Stretching zero-point energy of chlorofluorosilane

Consider the 4 bonds of chlorofluorosilane (SMILES F[SiH2]Cl), leaving out all other motion: 1 is Si–Cl (2.061 Å, a = 1.51 Å⁻¹); 2 is Si–F (1.620 Å, a = 1.78 Å⁻¹); 3 and 4 are Si–H (1.480 Å, a = 1.47 Å⁻¹). With Δrᵢ a bond's extension and aᵢ its Morse parameter, let xᵢ = aᵢΔrᵢ ∈ ℝ, pᵢ = −i∂/∂xᵢ and yᵢ = 1 − exp(−xᵢ). Wilson's kinetic matrix and B3LYP/def2-SVP force constants, rounded and without couplings under 0.4%, give symmetric matrices g and f. In cm⁻¹, H = p·gp + y·fy, with

p·gp = 2.47p₁² + 4.72p₂² + 37.4(p₃² + p₄²) − (p₁p₂ + p₃p₄) − 0.88(p₁p₃ + p₁p₄) − 0.99(p₂p₃ + p₂p₄),
y·fy = 33700y₁² + 44200y₂² + 35000(y₃² + y₄²) + 2700y₁y₂ + 890(y₁y₃ + y₁y₄) + 1100(y₂y₃ + y₂y₄) + 610y₃y₄.

Bound its lowest eigenvalue E. All claims are about this model, not about experiment.

Bounds, including any figure marked "at least", are rounded outwards (lower ones down, upper ones up); within lower bounds, ε and d·η/2 are rounded up, and the bonds' energies down, while the full N is shrunk slightly. The percentages below come from the printed numbers.

Uncoupled, each bond would be a Morse oscillator with energy √(gᵢᵢfᵢᵢ) − gᵢᵢ/4, in all 287.894 + 455.574 + 2·1134.765 = 3012.998. Since |2gᵢⱼpᵢpⱼ| ≤ ε(gᵢᵢpᵢ² + gⱼⱼpⱼ²) for ε = |gᵢⱼ|/√(gᵢᵢgⱼⱼ), and likewise for f, paying for the cross terms leaves the shares (0.761, 0.777, 0.902, 0.902) of the gᵢᵢ and (0.939, 0.937, 0.964, 0.964) of the fᵢᵢ. So E ≥ 243.41 + 388.81 + 2·1058.43 = 2749.08, and with one quantum in bond 1 the next level is at least 3233.1.

Completing a square with any vector field F(x) gives p·gp ≥ div F − F·g⁻¹F. Take F = N(y − η) for a matrix N with diagonal d, so that div F = Σdᵢ(1 − yᵢ), and put η = f⁻¹d/2. What remains is a quadratic form, and

E ≥ tr N − d·η/2 whenever f − Nᵀg⁻¹N ⪰ 0.

For N = diag(246.2, 414.6, 1119.4, 1119.4) that matrix has the pivots 8480, 5580, 819, 12.1, and E ≥ 2899.6 − 18.88. The choice N = √(gf) makes the matrix vanish. Its trace is half the sum of the harmonic frequencies 567.6, 914.3, 2282.0, 2293.4, which before their rounding is at least 3028.6551. It has d = (286.01, 454.97, 1143.84, 1143.84) and η = (0.00363, 0.00464, 0.0161, 0.0161), whose unrounded values give d·η/2 ≤ 19.9686. A rounded version that passes the test exactly is N = [286.01, −26.02, −10.48, −10.48; −14.72, 454.96, −9.56, −9.56; 0.63, −1.35, 1143.83, −2.87; 0.63, −1.35, −2.87, 1143.83], which gives 3008.661.

From above, take the product of exp(−bᵢ(1 − mᵢ)xᵢ + bᵢyᵢ), with b = (116.8, 96.77, 30.59, 30.59) and means ⟨y⟩ = m = (0.00367, 0.00465, 0.0161, 0.0161). Its energy is 1496.68 (kinetic) + 1496.79 (variances) + 20.03 (m·fm). Ritz's method multiplies it by polynomials in y. Each distance below is to the best opposite bound, 3008.69630 or 3008.69650, relative to the anharmonic correction 19.9686.

method | bound | distance | time
N diagonal | ≥ 2880.72 | 641% | 30 ms
N full (16 entries) | ≥ 3008.6865 | 0.050% | 5 ms
degree 0 (1 function) | ≤ 3013.6 | 25% | 30 ms
degree 2 (15 functions) | ≤ 3008.755 | 0.29% | 30 ms
degree 4 (70 functions) | ≤ 3008.69715 | 0.0043% | 30 ms
degree 6 (210 functions) | ≤ 3008.69650 | 0.0010% | 50 ms

Temple's inequality, with the variance 0.04277 at degree 6 and the next level's bound 3233.1, gives E ≥ 3008.69630. That beats the full N. So 3008.69630 ≤ E ≤ 3008.69650 for chlorofluorosilane, and the uncoupled value is too high by at least 4.3.

Forcing some entries of N to zero, and maximizing its trace again, shows what the 4 kinds of pair with the largest |NᵢⱼNⱼᵢ| are worth; the loss is the fall in the lower bound. Couplings are relative to the geometric mean of the diagonal, and the correlation of the y's is the Ritz state's.

pairs | bonds | in g | in f | correlation | loss
(1,2) | Si–Cl, Si–F | −0.146 | 0.035 | −0.089 | 42
(2,3) (2,4) | Si–F, Si–H | −0.037 | 0.014 | −0.023 | 24
(3,4) | Si–H, Si–H | −0.013 | 0.009 | −0.011 | 5.5
(1,3) (1,4) | Si–Cl, Si–H | −0.046 | 0.013 | −0.023 | 27

For other masses, recalculate the full N, and the Ritz value at degree 6 with b and m adapted to the new g. A deuteron on bond 3 makes g₃₃ = 19.34 and 2691.205 ≤ E ≤ 2691.217.

Gaps and ratios use the printed bounds unless stated. Intermediate decimals and uncertified values are each rounded from full precision. The final lower bound is from Temple's inequality. The rounded N that is printed proves less.